A spin-8 Bose gas with collision energies 1, 7, 1, 1, 4, 0, 6, 1, 8: bounds for all particle numbers

N bosons of spin f = 8 share one spatial mode, so each has 17 states. With n_F the number of pairs of total spin F = 0, 2, 4, 6, 8, 10, 12, 14, 16,
H = n₀ + 7 n₂ + n₄ + n₆ + 4 n₈ + 6 n₁₂ + n₁₄ + 8 n₁₆.
Bound the ground-state energy E_N for every N, and the energy per pair e = lim 2E_N/N².

Bounds are rounded outwards (lower ones down, upper ones up), and the certificate's constant down. Gaps and percentages come from the printed numbers, and pair fractions are rounded to sum to 1.

The energy per pair is linear in the fractions x_F of pairs with each F, and any condensate bounds it from above. In one Zeeman state the x_F are squared Clebsch–Gordan coefficients, and the energies are about 8 for |8⟩, 4.613 for |7⟩, 5.546 for |6⟩, 4.056 for |5⟩, 4.453 for |4⟩, 3.944 for |3⟩, 3.759 for |2⟩, 4.339 for |1⟩ and 4.089 for |0⟩. The lowest has x = (0, 0, 630/4199, 756/7429, 2772/28405, 2288/22287, 25025/215441, 2002/13547, 88088/310155). Among all superpositions of two Zeeman states, the following have the two lowest interior minima. The state √p |5⟩ + √(1 − p) |−2⟩ has at most 4.0557 p² + 3.7590 (1 − p)² + 2.5203 p(1 − p), which is at most 2.580 at p = 0.472. The state √p |7⟩ + √(1 − p) |2⟩ has at most (143/31) p² + 3.7590 (1 − p)² + 2.3038 p(1 − p), which is at most 2.639 at p = 0.43. Varying all 17 amplitudes gives e ≤ 2.115, with x ≈ (0, 0.003, 0.161, 0.012, 0.083, 0.280, 0.035, 0.290, 0.136).

For k = 1, …, 16, the rank-k multipole's square, N + 2 Σ R_k(F) n_F with the 6j symbol R_k(F) = 17{8 8 F; 8 8 k}, isn't negative. So G_k = Σ R_k(F) x_F ≥ −1/(N − 1), which tends to 0. Minimizing over the x_F under such conditions bounds e from below. Start from e ≥ 0 at x₁₀ = 1, and each time impose the violated one that gains most. Only the closest runners-up are named, and bounds come from the unrounded minima.
1. G₉ = (−17480 x₀ + 5175 x₂ + 690 x₄ − 3915 x₆ + 5084 x₈ − 5309 x₁₀ + 5110 x₁₂ + 2761 x₁₄ + 64 x₁₆)/17480 is −0.304 there. Imposing G₉ ≥ 0 gives e ≥ 0.657, at x₁₀ ≈ 0.342 and x₁₄ ≈ 0.658. In its place, G₅ (which was −0.33) would give 0.469, G₁ (which was −0.24) would give 0.340 and G₂ (which was −0.42) would give 0.297.
2. G₃ = (−1596 x₀ − 1211 x₂ − 469 x₄ + 301 x₆ + 714 x₈ + 505 x₁₀ − 231 x₁₂ − 735 x₁₄ + 784 x₁₆)/1596 is −0.195 there. Imposing G₃ ≥ 0 gives e ≥ 1.124, at x₈ ≈ 0.172, x₁₀ ≈ 0.392 and x₁₄ ≈ 0.436. In its place, G₄ (which was −0.12) would give 0.879, G₂ (which was −0.26) would give 0.737 and G₅ (which was −0.057) would give 0.706.
3. G₄ = (8892 x₀ + 5421 x₂ − 217 x₄ − 3759 x₆ − 2466 x₈ + 1885 x₁₀ + 3081 x₁₂ − 2535 x₁₄ + 2704 x₁₆)/8892 is −0.089 there. Imposing G₄ ≥ 0 gives e ≥ 1.377, at x₄ ≈ 0.541, x₈ ≈ 0.178, x₁₀ ≈ 0.260 and x₁₂ ≈ 0.021. In its place, G₅ (which was −0.12) would give 1.257.
4. G₁ = (−72 x₀ − 69 x₂ − 62 x₄ − 51 x₆ − 36 x₈ − 17 x₁₀ + 6 x₁₂ + 33 x₁₄ + 64 x₁₆)/72 is −0.61 there. Imposing G₁ ≥ 0 gives e ≥ 1.550, at x₄ ≈ 0.016, x₈ ≈ 0.113, x₁₀ ≈ 0.407, x₁₂ ≈ 0.123 and x₁₄ ≈ 0.341. In its place, G₆ (which was −0.19) would give 1.496.
5. G₅ = (−65208 x₀ − 28457 x₂ + 18326 x₄ + 24409 x₆ − 8844 x₈ − 21593 x₁₀ + 14586 x₁₂ + 5577 x₁₄ + 10816 x₁₆)/65208 is −0.089 there. Imposing G₅ ≥ 0 gives e ≥ 2.054, at x₆ ≈ 0.105, x₈ ≈ 0.059, x₁₀ ≈ 0.317, x₁₂ ≈ 0.194, x₁₄ ≈ 0.292 and x₁₆ ≈ 0.033. In its place, G₂ (which was −0.30) would give 2.043.
6. G₂ = (2280 x₀ + 1999 x₂ + 1390 x₄ + 565 x₆ − 300 x₈ − 965 x₁₀ − 1126 x₁₂ − 415 x₁₄ + 1600 x₁₆)/2280 is −0.242 there. Imposing G₂ ≥ 0 gives e ≥ 2.055, at x₄ ≈ 0.1724, x₆ ≈ 0.0032, x₈ ≈ 0.0796, x₁₀ ≈ 0.2828, x₁₂ ≈ 0.0324, x₁₄ ≈ 0.2956 and x₁₆ ≈ 0.1340.
7. G₁₄ ≈ x₀ − 0.182 x₂ − 0.2851 x₄ + 0.3483 x₆ + 0.2886 x₈ + 0.0667 x₁₀ + 0.0055 x₁₂ + 0.0001 x₁₄ + 5×10⁻⁷ x₁₆ is −0.00599 there. Imposing G₁₄ ≥ 0 gives e ≥ 2.088, at x₀ ≈ 0.00217, x₄ ≈ 0.16606, x₆ ≈ 0.00776, x₈ ≈ 0.08233, x₁₀ ≈ 0.27700, x₁₂ ≈ 0.03598, x₁₄ ≈ 0.29457 and x₁₆ ≈ 0.13413. In its place, G₁₁ (which was −0.0035) would give 2.070.
8. G₁₁ = (−78660 x₀ + 38985 x₂ − 29325 x₄ + 25845 x₆ − 25074 x₈ + 19861 x₁₀ + 17561 x₁₂ + 1721 x₁₄ + 16 x₁₆)/78660 is −0.00333 there. Imposing G₁₁ ≥ 0 gives e ≥ 2.093, at x₀ ≈ 0.001, x₂ ≈ 0.002, x₄ ≈ 0.164, x₆ ≈ 0.010, x₈ ≈ 0.081, x₁₀ ≈ 0.277, x₁₂ ≈ 0.036, x₁₄ ≈ 0.295 and x₁₆ ≈ 0.134.
All 16 now hold. As Σ x_F = 1,
x₀ + 7 x₂ + x₄ + x₆ + 4 x₈ + 6 x₁₂ + x₁₄ + 8 x₁₆ ≥ 2.0928 + 8.887 G₉ + 2.057 G₃ + 5.985 G₄ + 0.9623 G₁ + 1.978 G₅ + 2.65 G₂ + 5.45 G₁₄ + 1.295 G₁₁,
so for every N, 2.0928 N(N − 1) − 29.2643 N ≤ 2E_N ≤ 2.115 N(N − 1). This certificate is rounded. The unrounded one, which isn't printed, proves the stronger 2.093.

Unrounded, the best condensate has, for k ≤ 8, G₁ ≈ 0, G₂ ≈ 0, G₃ ≈ 0.0065, G₄ ≈ 3.7×10⁻⁷, G₅ ≈ 0, G₆ ≈ 0.039, G₇ ≈ 0.25, G₈ ≈ 0.042. With its energy rounded up to 2.115, the excess of 0.0222 over 2.0928 comes from the certificate's terms (multiplier times value in the unrounded state), led by 2.057·0.00647 for G₃ (60%), 1.295·0.00369 for G₁₁ (22%), 5.45·0.000365 for G₁₄ (9%) and 8.887·0.000102 for G₉ (4%). The other 5% is rounding.

Any q of the bosons have at least the q-particle ground energy, so that energy per pair also bounds e. It can be taken for the plain H, or after subtracting the best multiples of the G_k.
q | levels | e ≥, plain | e ≥, with G_k | gap | time
2 | 9 | 0.000 | 2.093 | 1.4% | 3 ms
3 | 41 | 0.659 | 2.093 | 1.4% | 0.4 s
4 | 177 | 1.005 | 2.093 | 1.4% | 1 s
Gaps are shares of 569/153 − 2.115, the gain over the mean pair energy. So 2.093 ≤ e ≤ 2.115, with the lower bound from the unrounded certificate. With the energy capped at that upper bound, the linear program proves that the optimal condensate has x₀ ≤ 0.004 and a spin per boson, √(72 G₁), of at most 1.26.

At finite N, the bounds on E_N are:
N | ≥ (same certificate) | ≥ (linear program at this N) | ≤ (diagonalization) | ≤ (condensate)
4 | −46.0 | 0.4 | 6.1 | 12.7
5 | −52.3 | 2.3 | 12.0 | 21.2
6 | −56.5 | 5.3 | 19.2 | 31.8
8 | −58.5 | 13.7 | 44.1 | 59.3